Exactly solvable pieces for the spin-5/2 Heisenberg model on the square-octagon lattice, J = (1, 1/4)

Spins 5/2 sit on the infinite square-octagon lattice (4.8²). Its 2D cell has four sites (A1 to A4), and A4(0,−1) is A4 shifted by (0,−1) cells. Each cell's six bonds form two symmetry classes:
class 1, J₁ = 1: A1–A2, A1–A3, A2–A4, A3–A4 (making squares)
class 2, J₂ = 1/4: A1–A4(0,−1), A2–A3(1,0) (making dimers)
H = Σ J Sᵢ·Sⱼ counts each bond once, with ħ = 1. Bound the ground-state energy per site, e.

Decimal bounds are rounded outwards (lower ones down, upper ones up). Gaps and percentages come from the printed numbers.

Let cₖ be the mean of ⟨S·S⟩ over class k. The classes have 1 and 1/2 bonds per site, so e = c₁ + (1/8)c₂. An operator inequality on a small piece, averaged over its symmetry copies, constrains c₁ and c₂ in any state. Minimizing e under such constraints gives a lower bound. A piece's sites are numbered as listed, and a sum of spins shares its letter with its quantum number.

Single bonds allow −35/4 ≤ c₁, c₂ ≤ 25/4, so e ≥ −315/32, with the optimum c = (−35/4, −35/4).

Stars.
(a) On the two-arm star {A1, A2, A3}, K = S₂+S₃ and T = S₁+K give S₁·K = (1/2)T(T+1) − (1/2)K(K+1) − 35/8, with minimum −15 at (K, T) = (5, 5/2) (next −25/2 at (4, 3/2), then −23/2 at (5, 7/2)). Its two bonds of class 1 give 2c₁ ≥ −15, which the last optimum's −35/2 violates.
(b) On the three-arm star {A1, A2, A3, A4(0,−1)}, K = S₂+S₃+S₄ and T = S₁+K give S₁·K = (1/2)T(T+1) − (1/2)K(K+1) − 35/8, with minimum −85/4 at (K, T) = (15/2, 5) (next −75/4 at (13/2, 4), then −65/4 at (11/2, 3)). Its bonds 1–2, 1–3 (class 1) and 1–4 (class 2) give 2c₁ + c₂ ≥ −85/4, which the last optimum's −105/4 violates.
By (a) and (b), e = (3/8)(2c₁) + (1/8)(2c₁ + c₂) ≥ −45/8 − 85/32 = −265/32, now at c = (−15/2, −25/4).

Complete multipartite pieces.
(c) On the square {A1, A4, A2, A3} (opposite corners first), K = S₁+S₂, L = S₃+S₄ and T = K+L give K·L = (1/2)T(T+1) − (1/2)L(L+1) − (1/2)K(K+1), with minimum −30 at (K, L, T) = (5, 5, 0) (next −29 at (5, 5, 1)). Its four bonds of class 1 give 4c₁ ≥ −30, which the last optimum's −30 just meets.
They gain nothing, as c = (−15/2, −25/4) still satisfies the one inequality kept for these pieces.

Trial states give upper bounds.
Put A2 and A3 down and A1 and A4 up, reversing with each step along the first or second axis. Then 4 of 4 and 2 of 2 bonds are antiparallel, so c = (−25/4, −25/4) and e ≤ −225/32 = −7.03125.
On each antiparallel bond of class 1, with i up and j down, now apply exp(−2iθ SˣᵢSʸⱼ), and write s = sin θ, u = cos θ. These gates commute, and a partner of spin S shortens a site's mean spin by u^(2S). Summing 2S over a site's partners gives m = 10. With g = uᵐ⁻¹, a gated bond's ⟨S·S⟩ is multiplied by gᵢgⱼ + s(gᵢ + gⱼ), and any other's by u^(2S) for each partner that its ends don't share:
  c₁ = −(25/4)u¹⁸ − (25/2)su⁹
  c₂ = −(25/4)u²⁰
At s = 0.09, c ≈ (−6.8934, −5.7618) and e ≤ −7.6136.
Or isolate the square {A1, A4, A2, A3}, repeated in every cell. Rotation-averaged ground states make all other bonds vanish. On {A1, A4, A2, A3}, the levels are those of (c). So e ≤ (−30)/4 = −15/2 = −7.5.

Each row keeps the pieces above it, except in the last column. Gaps run from the exact fractions above to the −7.6136 of the gated state, relative to its magnitude.
pieces added | inequalities kept for these pieces (the strongest for each left side) | e ≥ | gap | e ≥ from these and single bonds
single bonds | 4 | −9.8438 | 29% | −9.8438
stars | 3 | −8.2813 | 8.8% | −8.2813
complete multipartite pieces | 1 | −8.2813 | 8.8% | −8.5938
The last column also rests on:
  for complete multipartite pieces, e = (1/8)c₂ + (1/4)(4c₁) ≥ −35/32 − 15/2 = −275/32
Of the inequalities kept in all rows together, one isn't printed above, as no bound in the table needs it.

So −8.2813 ≤ e ≤ −7.6136. The gated state leaves slack 1.2132 in (a) and 1.7014 in (b). Multiplied by 3/8 and 1/8, that is 68% and 32% of the gap of 0.6677. With e ≤ −7.6136, the inequalities above force −7.500 ≤ c₁ ≤ −6.609; −8.031 ≤ c₂ ≤ −0.908. Separable pairs have c₁ ≥ −25/4, so there are entangled bonds in class 1.

Varying J₂ alone needs no new inequality. The bound is then a broken line:
J₂ | optimal c | e ≥
0 to 1 | (−15/2, −25/4) | −15/2 − (25/8)J₂
1 to 2 | (−25/4, −35/4) | −25/4 − (35/8)J₂